Two bosons in a row of four wells, in one dimension

Two bosons (ħ = m = 1) move in the continuum on the whole line, in the potential v(x) = −4.5 exp(−(x + 3.75)²/0.5625) − 4.5 exp(−(x + 1.25)²/0.5625) − 4 exp(−(x − 1.25)²/0.5625) − 4.5 exp(−(x − 3.75)²/0.5625). They have the Gaussian repulsion w(r) = exp(−4r²). E is the lowest level, and E′ the second level.

Bounds, including those on v, orbital energies and Onsager's cost, are rounded outwards (lower ones down, upper ones up). Tabulated gaps come from the printed numbers.

Cutting the line at ±7 with Neumann conditions can only lower E, and v ≥ −0.001 outside. With one or two particles out there, their repulsion dropped and the rest bounded as below, the energy is at least −2.898 − 0.001 = −2.899 or −2 × 0.001 = −0.002. So a lower bound for |x| < 7 holds on the whole line, up to −2.899.

Inside the cuts, orbitals 1 to 3 have energies of at least −2.8973, −2.8470, −2.7955. Dropping w gives E ≥ −2 × 2.8973 = −5.7946.

Onsager: w is positive definite, so the two particles with countercharges 0.4, 0.4, 0.1 and 0.3 at −3.75, −1.25, 1.25 and 3.75 have energy ≥ 0, self-terms included. In place of their repulsion, v gains 0.4w(|x + 3.75|) + 0.4w(|x + 1.25|) + 0.1w(|x − 1.25|) + 0.3w(|x − 3.75|), at a cost of ½(2 + 0.4² + 0.4² + 0.1² + 0.3²)w(0) + 0.23w(2.5) + 0.16w(5) + 0.12w(7.5) ≤ 1.211. The new levels inside the cuts give E ≥ −2 × 2.667 − 1.211 = −6.545, worse than dropping w.

A preliminary trial state gives E ≤ −5.74. Bazley's inequality w ≥ P[P(w + c)⁻¹P]⁻¹P − c holds for any projection P and shift c > 0. If P keeps the orbital products with energy under the cutoff −5.74 + c, all others stay at or above −5.74, and a finite matrix gives the bound. For the orbitals (1,1) alone, ⟨w⟩ ≈ 0.239 would become 1/12.48 − 0.05 ≈ 0.030 at c = 0.05. The cutoff −5.69 keeps (1,1), (1,2), (1,3) and (2,2), where 1/(w + 0.05) ≈ [[12.483, −0.713, 1.112, −0.131], [−0.713, 19.735, −0.921, 1.281], [1.112, −0.921, 5.394, −0.220], [−0.131, 1.281, −0.220, 5.590]]. From unrounded entries and orbital energies, H becomes [[−5.763, 0.002, −0.016, 0.001], [0.002, −5.742, 0.008, −0.012], [−0.016, 0.008, −5.552, 0.005], [0.001, −0.012, 0.005, −5.562]], which gives −5.765. The final trial state's main configurations in the first eight orbitals have these uncertified weights.
orbitals | energy | in that matrix's lowest state | in the final trial state
(1,2) | −2.8973 − 2.8470 = −5.7443 | 0.0175 | 0.9359
(1,1) | −2 × 2.8973 = −5.7946 | 0.9756 | 0.0478
(2,2) | −2 × 2.8470 = −5.6940 | 0.0002 | 0.0063
(1,3) | −2.8973 − 2.7955 = −5.6928 | 0.0067 | 0.0057
(3,3) | −2 × 2.7955 = −5.5910 | left out | 0.0043
all others | – | under 0.0005 | under 0.0005

Rayleigh–Ritz with walls at ±7 gives upper bounds, and gaps are relative to w's effect, 0.0499.
c | cutoff | Neumann states | lower | upper | gap | time
0.05 | −5.69 | 4 | −5.765 | −5.744 | 42% | 30 ms
2 | −3.74 | 10 | −5.744715 | −5.744631 | 0.17% | 30 ms
5 | −0.74 | 47 | −5.744676 | −5.744643 | 0.066% | 30 ms
10 | 4.26 | 132 | −5.744669 | −5.744652 | 0.034% | 40 ms
So −5.744669 ≤ E ≤ −5.744652. Even without w, the enclosures of the orbital energies would leave a gap of 6.8×10⁻⁶. Removing one particle leaves one particle in [−2.89721, −2.89720], costing 2.847442 to 2.847469.

The same method encloses the other states.
state | bound without w (inside the cuts) | main orbitals and weight | lower | upper | minus E
second level | −5.7443 | (1,1), 66% | −5.713230 | −5.713217 | [0.031422, 0.031452]
third level | −5.6940 | (2,3), 96% | −5.642906 | −5.642888 | [0.101746, 0.101781]

Other repulsions give:
w | E | E′ − E
0.1 exp(−4r²) | [−5.77362, −5.77360] | [0.03005, 0.03010]
0.25 exp(−4r²) | [−5.75342, −5.75340] | [0.01174, 0.01178]
0.5 exp(−4r²) | [−5.74558, −5.74556] | [0.01636, 0.01640]
1.5 exp(−4r²) | [−5.74448, −5.74446] | [0.03839, 0.03843]